Casimir bounds for a Heisenberg magnet in a field on two triangles that share a side

Site i has spin sᵢ and spin vector Sᵢ (ħ = 1). Enclose the lowest eigenvalue E₀ of
  (a) H = S₁·S₂ + S₁·S₃ + 2S₂·S₃ + S₂·S₄ + S₃·S₄ − 2Σᵢ Sᵢᶻ, with all spins 1/2
  (b) H = 3S₁·S₂ + 5S₁·S₃ + 2S₂·S₃ + 3S₂·S₄ + 5S₃·S₄ − 6Σᵢ Sᵢᶻ, with all spins 1/2

Bounds are rounded outwards (lower ones down, upper ones up). Percentages come from the rounded numbers as printed.

(a) Giving each term its own lowest eigenvalue, E₀ ≥ −17/2. Larger blocks can do better, and the addition of angular momenta solves some of them.

If the spins of two groups of sites add up to p ≥ q, the scalar product of their spin vectors is at least −q(p + 1). Two groups of sites whose spins add up to p and q have, at total spin S, a scalar product of at least [S(S+1) − p(p+1) − q(q+1)]/2. When a block's field μ equals one of its allowed values of S, S(S+1)/2 − μS is least there. Allowing single bonds to take shares of the field, write H as the sum of the left sides in
  S₁·S₂ − (S₁ + S₂)ᶻ ≥ (2 − 2·(3/4))/2 − 1 = −3/4
  S₁·S₃ − (S₁ + S₃)ᶻ ≥ −3/4
  2S₂·S₃ ≥ −2·(1/2)·(3/2) = −3/2
  S₂·S₄ − (S₂ + S₄)ᶻ ≥ −3/4
  S₃·S₄ − (S₃ + S₄)ᶻ ≥ −3/4
The shared terms add up: −1 − 1 = −2 for S₁ᶻ, S₂ᶻ, S₃ᶻ, S₄ᶻ. So E₀ ≥ −9/2 = −4.5.

Allowing stars (a site with some of its neighbours), write H as the sum of the left sides in
  (1/3)S₂·S₃ ≥ −(1/3)·(1/2)·(3/2) = −1/4
  S₂·S₃ − (S₂ + S₃)ᶻ ≥ −3/4
  (2/3)[S₂·(S₁ + S₄) − (3/2)(S₁ + S₂ + S₄)ᶻ] ≥ (2/3)[(15/4 − 3/4 − 2)/2 − 9/4] = −7/6
  (1/3)S₂·(S₁ + S₃ + S₄) ≥ −(1/3)·(1/2)·(5/2) = −5/12
  (2/3)[S₃·(S₁ + S₄) − (3/2)(S₁ + S₃ + S₄)ᶻ] ≥ −7/6
  (1/3)S₃·(S₁ + S₂ + S₄) ≥ −5/12
Here 1/3 + 1 + 1/3 + 1/3 = 2 for S₂·S₃; −1 − (2/3)·(3/2) = −2 for S₂ᶻ, S₃ᶻ; 2/3 + 1/3 = 1 for S₁·S₂, S₂·S₄, S₁·S₃, S₃·S₄; −(2/3)·(3/2) − (2/3)·(3/2) = −2 for S₁ᶻ, S₄ᶻ. So E₀ ≥ −25/6 ≥ −4.1667.

Over all pairs of a group with total spin S, Σ Sᵢ·Sⱼ = [S(S+1) − Σ sᵢ(sᵢ+1)]/2. Allowing fully connected groups, write H as the sum of the left sides in
  (1/2)(−S₁ᶻ) ≥ −1/4
  (3/2)(−S₄ᶻ) ≥ −3/4
  S₁·S₂ + S₁·S₃ + S₂·S₃ − (3/2)(S₁ + S₂ + S₃)ᶻ ≥ (15/4 − 3·(3/4))/2 − 9/4 = −3/2
  (2/3)[S₂·S₃ + S₂·S₄ + S₃·S₄] ≥ (2/3)(3/4 − 3·(3/4))/2 = −1/2
  (1/3)[S₂·S₃ + S₂·S₄ + S₃·S₄ − (3/2)(S₂ + S₃ + S₄)ᶻ] ≥ (1/3)[(15/4 − 3·(3/4))/2 − 9/4] = −1/2
Here −1/2 − 1·(3/2) = −2 for S₁ᶻ; −3/2 − (1/3)·(3/2) = −2 for S₄ᶻ; 1 + 2/3 + 1/3 = 2 for S₂·S₃; −1·(3/2) − (1/3)·(3/2) = −2 for S₂ᶻ, S₃ᶻ; 2/3 + 1/3 = 1 for S₂·S₄, S₃·S₄. So E₀ ≥ −7/2 = −3.5.

For an upper bound, take the state with
  the singlet S₂·S₃ = −3/4
  S₁ᶻ = S₄ᶻ = 1/2
A bond between separate factors of the state gives ⟨Sᵢᶻ⟩⟨Sⱼᶻ⟩. This gives ⟨H⟩ = 2·(−3/4) − 2 = −7/2 = −3.5. The bounds meet, so E₀ = −7/2 = −3.5.

(b) Term by term, E₀ ≥ −51/2.

Allowing single bonds to take shares of the field, write H as the sum of the left sides in
  3[S₁·S₂ − (S₁ + S₂)ᶻ] ≥ 3[(2 − 2·(3/4))/2 − 1] = −9/4
  2S₁·S₃ ≥ −3/2
  3[S₁·S₃ − (S₁ + S₃)ᶻ] ≥ −9/4
  2S₂·S₃ ≥ −3/2
  3[S₂·S₄ − (S₂ + S₄)ᶻ] ≥ −9/4
  2S₃·S₄ ≥ −3/2
  3[S₃·S₄ − (S₃ + S₄)ᶻ] ≥ −9/4
Here −3 − 3 = −6 for S₁ᶻ, S₂ᶻ, S₃ᶻ, S₄ᶻ; 2 + 3 = 5 for S₁·S₃, S₃·S₄. So E₀ ≥ −27/2 = −13.5.

Allowing stars, write H as the sum of the left sides in
  3[S₁·S₂ − (S₁ + S₂)ᶻ] ≥ −9/4
  3[S₁·S₃ − (S₁ + S₃)ᶻ] ≥ −9/4
  3[S₂·S₄ − (S₂ + S₄)ᶻ] ≥ −9/4
  3[S₃·S₄ − (S₃ + S₄)ᶻ] ≥ −9/4
  2S₃·(S₁ + S₂ + S₄) ≥ −2·(1/2)·(5/2) = −5/2
Here −3 − 3 = −6 for S₁ᶻ, S₂ᶻ, S₃ᶻ, S₄ᶻ; 3 + 2 = 5 for S₁·S₃, S₃·S₄. So E₀ ≥ −23/2 = −11.5.

Allowing fully connected groups, write H as the sum of the left sides in
  (5/2)[S₁·S₂ − (S₁ + S₂)ᶻ] ≥ (5/2)[(2 − 2·(3/4))/2 − 1] = −15/8
  (3/2)[S₁·S₃ − (S₁ + S₃)ᶻ] ≥ (3/2)[(2 − 2·(3/4))/2 − 1] = −9/8
  (3/2)[S₂·S₄ − (S₂ + S₄)ᶻ] ≥ −9/8
  (1/2)[S₃·S₄ − (S₃ + S₄)ᶻ] ≥ (1/2)[(2 − 2·(3/4))/2 − 1] = −3/8
  (5/3)S₃·(S₁ + S₄) ≥ −(5/3)·(1/2)·2 = −5/3
  (4/3)[S₃·(S₁ + S₄) − (3/2)(S₁ + S₃ + S₄)ᶻ] ≥ (4/3)[(15/4 − 3/4 − 2)/2 − 9/4] = −7/3
  (1/2)[S₁·S₂ + S₁·S₃ + S₂·S₃] ≥ (1/2)(3/4 − 3·(3/4))/2 = −3/8
  (1/6)[S₂·S₃ + S₂·S₄ + S₃·S₄] ≥ (1/6)(3/4 − 3·(3/4))/2 = −1/8
  (4/3)[S₂·S₃ + S₂·S₄ + S₃·S₄ − (3/2)(S₂ + S₃ + S₄)ᶻ] ≥ (4/3)[(15/4 − 3·(3/4))/2 − 9/4] = −2
Here 5/2 + 1/2 = 3 for S₁·S₂; −5/2 − 3/2 − (4/3)·(3/2) = −6 for S₁ᶻ, S₂ᶻ; 3/2 + 5/3 + 4/3 + 1/2 = 5 for S₁·S₃; −3/2 − 1/2 − (4/3)·(3/2) − (4/3)·(3/2) = −6 for S₃ᶻ, S₄ᶻ; 3/2 + 1/6 + 4/3 = 3 for S₂·S₄; 1/2 + 5/3 + 4/3 + 1/6 + 4/3 = 5 for S₃·S₄; 1/2 + 1/6 + 4/3 = 2 for S₂·S₃. So E₀ ≥ −11.

Allowing bipartite blocks (two groups with every bond between them), write H as the sum of the left sides in
  (4/3)[S₁·S₂ − (S₁ + S₂)ᶻ] ≥ (4/3)[(2 − 2·(3/4))/2 − 1] = −1
  (4/3)[S₂·S₄ − (S₂ + S₄)ᶻ] ≥ −1
  (14/9)S₃·(S₁ + S₄) ≥ −(14/9)·(1/2)·2 = −14/9
  (16/9)[S₃·(S₁ + S₄) − (3/2)(S₁ + S₃ + S₄)ᶻ] ≥ (16/9)[(15/4 − 3/4 − 2)/2 − 9/4] = −28/9
  (1/9)[S₁·S₂ + S₁·S₃ + S₂·S₃] ≥ (1/9)(3/4 − 3·(3/4))/2 = −1/12
  (8/9)[S₁·S₂ + S₁·S₃ + S₂·S₃ − (3/2)(S₁ + S₂ + S₃)ᶻ] ≥ (8/9)[(15/4 − 3·(3/4))/2 − 9/4] = −4/3
  (1/9)[S₂·S₃ + S₂·S₄ + S₃·S₄] ≥ −1/12
  (8/9)[S₂·S₃ + S₂·S₄ + S₃·S₄ − (3/2)(S₂ + S₃ + S₄)ᶻ] ≥ −4/3
  (2/3)[(S₁ + S₄)·(S₂ + S₃) − (S₁ + S₂ + S₃ + S₄)ᶻ] ≥ (2/3)[(2 − 2·2)/2 − 1] = −4/3
Here 4/3 + 1/9 + 8/9 + 2/3 = 3 for S₁·S₂, S₂·S₄; −4/3 − (16/9)·(3/2) − (8/9)·(3/2) − 2/3 = −6 for S₁ᶻ, S₄ᶻ; −4/3 − 4/3 − (8/9)·(3/2) − (8/9)·(3/2) − 2/3 = −6 for S₂ᶻ; 14/9 + 16/9 + 1/9 + 8/9 + 2/3 = 5 for S₁·S₃, S₃·S₄; −(16/9)·(3/2) − (8/9)·(3/2) − (8/9)·(3/2) − 2/3 = −6 for S₃ᶻ; 1/9 + 8/9 + 1/9 + 8/9 = 2 for S₂·S₃. So E₀ ≥ −65/6 ≥ −10.8334.

For an upper bound, take the state with
  S₃ and S₁ + S₄ (spin 1) coupled to spin 1/2 up, with scalar product −1 and ⟨S₁ᶻ⟩ = ⟨S₄ᶻ⟩ = 1/3, ⟨S₃ᶻ⟩ = −1/6
  S₂ᶻ = 1/2
In a group of sites at its largest spin p, Sᵢ acts as sᵢ/p times the group's spin, and an inner bond gives sᵢsⱼ. The moments follow from a rule: if spins p and q are coupled to total spin S with Sᶻ = S, the first has the mean z component [S(S+1) + p(p+1) − q(q+1)]/(2S + 2). This gives ⟨H⟩ = 3·(1/3)·(1/2) + 5·(−1/2) + 2·(1/2)·(−1/6) + 3·(1/2)·(1/3) + 5·(−1/2) − 6 = −61/6 ≤ −10.1666.

Hence −10.8334 ≤ E₀ ≤ −10.1666, a gap of 6.6% of the trial energy's depth below the spectrum's mean (at 0). Numerically (uncertified) E₀ ≈ −10.2321, so the lower bound has 90% of the slack.